Three proposed lower bounds for Cm⁴⁰⁺

In atomic units and in the continuum, 56 electrons around a fixed charge 96 have H = Σ (pᵢ²/2 − 96/rᵢ) + Σ 1/rᵢⱼ, with 1540 pairs. E is the lowest energy.
Test these claims.
(a) Two electrons in the bare 1s orbital repel by at least 1536/35, from ⟨r₁₂⟩ = 35/1536. Adding that to the bare shells, E ≥ −4608·(2 + 8/4 + 18/9 + 28/16) + 1536/35.
(b) The shells hold 2, 8, 18, 28. Each electron is screened by those in lower shells and by half of the others in its own, so E ≥ −2·95.5²/2 − 8·90.5²/8 − 18·77.5²/18 − 28·54.5²/32.
(c) The repulsion is at least the Hartree energy, and so at least its tangent at a cloud with potential 56(1/r − 12/(e^(12r) − 1)), whose self-energy is below 56²·12/7. The screened levels sum to at least −23658, so E ≥ −23658 − 56²·12/7.

Final and intermediate bounds are rounded outwards (lower ones down, upper ones up) unless marked otherwise, with their coefficients rounded in the safe direction. Gaps come from the printed bounds.

1. A trial state. For this bound, take the filling 1s² 2p⁶ 2s² 3d¹⁰ 3s² 3p⁶ 4f¹⁴ 4s² 4p⁶ 4d⁶, which needn't be the atom's own. Average over determinants and drop exchange. By Newton's theorem each pair repels by at most ⟨1/r⟩ of its later member, so each subshell sees a point charge Z* and can be hydrogenic. Within a nodeless one there is a further factor 1 − C(4n, 2n)/16ⁿ, at most 5/8 for 1s, 0.73 for 2p, 0.78 for 3d and 0.81 for 4f. Some combination of hydrogenic 3d and 4d is orthogonal to the 3d already chosen, and serves as 4d with energy at most −Z*²/32; likewise for 2s, 3s, 3p, 4s and 4p.
1s²: Z* = 96 − 5/16 = 95.6875, energy −2·95.6875²/2 ≤ −9156
2p⁶: Z* = 96 − 2 − 2.5·0.73 = 92.175, energy −6·92.175²/8 ≤ −6372
2s²: Z* = 96 − 8 − 0.5 = 87.5, energy −2·87.5²/8 ≤ −1914
3d¹⁰: Z* = 96 − 10 − 4.5·0.78 = 82.49, energy −10·82.49²/18 ≤ −3780
3s²: Z* = 96 − 20 − 0.5 = 75.5, energy −2·75.5²/18 ≤ −633
3p⁶: Z* = 96 − 22 − 2.5 = 71.5, energy −6·71.5²/18 ≤ −1704
4f¹⁴: Z* = 96 − 28 − 6.5·0.81 = 62.735, energy −14·62.735²/32 ≤ −1721
4s²: Z* = 96 − 42 − 0.5 = 53.5, energy −2·53.5²/32 ≤ −178
4p⁶: Z* = 96 − 44 − 2.5 = 49.5, energy −6·49.5²/32 ≤ −459
4d⁶: Z* = 96 − 50 − 2.5 = 43.5, energy −6·43.5²/32 ≤ −354
The sum is −26271, and rounding up, E ≤ −26270.

2. A bound that holds. The bare shells give −4608·(2 + 8/4 + 18/9 + 28/16) ≥ −35720. Let v = δ/(e^(δr) − 1). Lowering the centrifugal 1/r² to v² + δv makes −96v solvable (Eckart), with levels −(96/n − nδ/2)²/2 for all ℓ < n. Once n²δ ≥ 192 a level counts as 0, which is higher. Their filled sum is at least
S = −(96 − δ/2)² − 4(48 − δ)² − 9(32 − 3δ/2)² − 14(24 − 2δ)² = −35712 + 2688δ − 161δ²/2.
A cloud with potential Q(1/r − v) turns p²/2 − 96/r into Q/96 of the screened operator plus 1 − Q/96 of the bare one, and each is filled separately. The kernel (1 − e^(−μr))/r < 1/r is positive definite, and completing its square about a potential u(r)/r with u(0) = 0 gives Σ 1/rᵢⱼ ≥ Σ u(rᵢ)/rᵢ − ½∫(u′² + u″²/μ²)dr − 28μ. For u = Q(1 − rv) the integral term is Q²(δ + δ³/(5μ²))(15 − π²)/36, and (15 − π²)/36 < 1/7. The rows show the best Q from a scan of integers, and one other.
Q = 56, μ = 1.9δ: E ≥ (7/12)S − (5/12)·35720 − (3136/7 + 3136/(35·1.9²) + 56·1.9/2)δ ≥ −35720 + 1041δ − 46.96δ², at least −29960 for δ = 11.
Q = 65, μ = 2.1δ: E ≥ (65/96)S − (31/96)·35720 − (4225/7 + 4225/(35·2.1²) + 56·2.1/2)δ ≥ −35720 + 1130δ − 54.51δ², at least −29880 for δ = 10.

3. The claims.
(a) comes to −35670 (rounded down), and is sound. Bazley's projection gives Σ 1/rᵢⱼ ≥ (1536/35)n↑n↓ for the 1s occupations, and avoiding it by a move to n = 4 costs 4320.
(b) comes to −25920 (rounded down), and is false: the trial state lies at least 350 below it. Newton's theorem makes that the most screening, not the least, so the number is an upper bound.
(c) comes to about −29030, which the bounds here don't decide. The argument fails. The Hartree energy counts 56²/2 pairs where there are 1540, and knows nothing of exchange or correlation. Step 2 pays for that through μ.

Result: −29880 ≤ E ≤ −26270. Relative to the trial state's total binding, 26270, the gaps are 13.7% (Onsager) and 35.8% (claim (a)).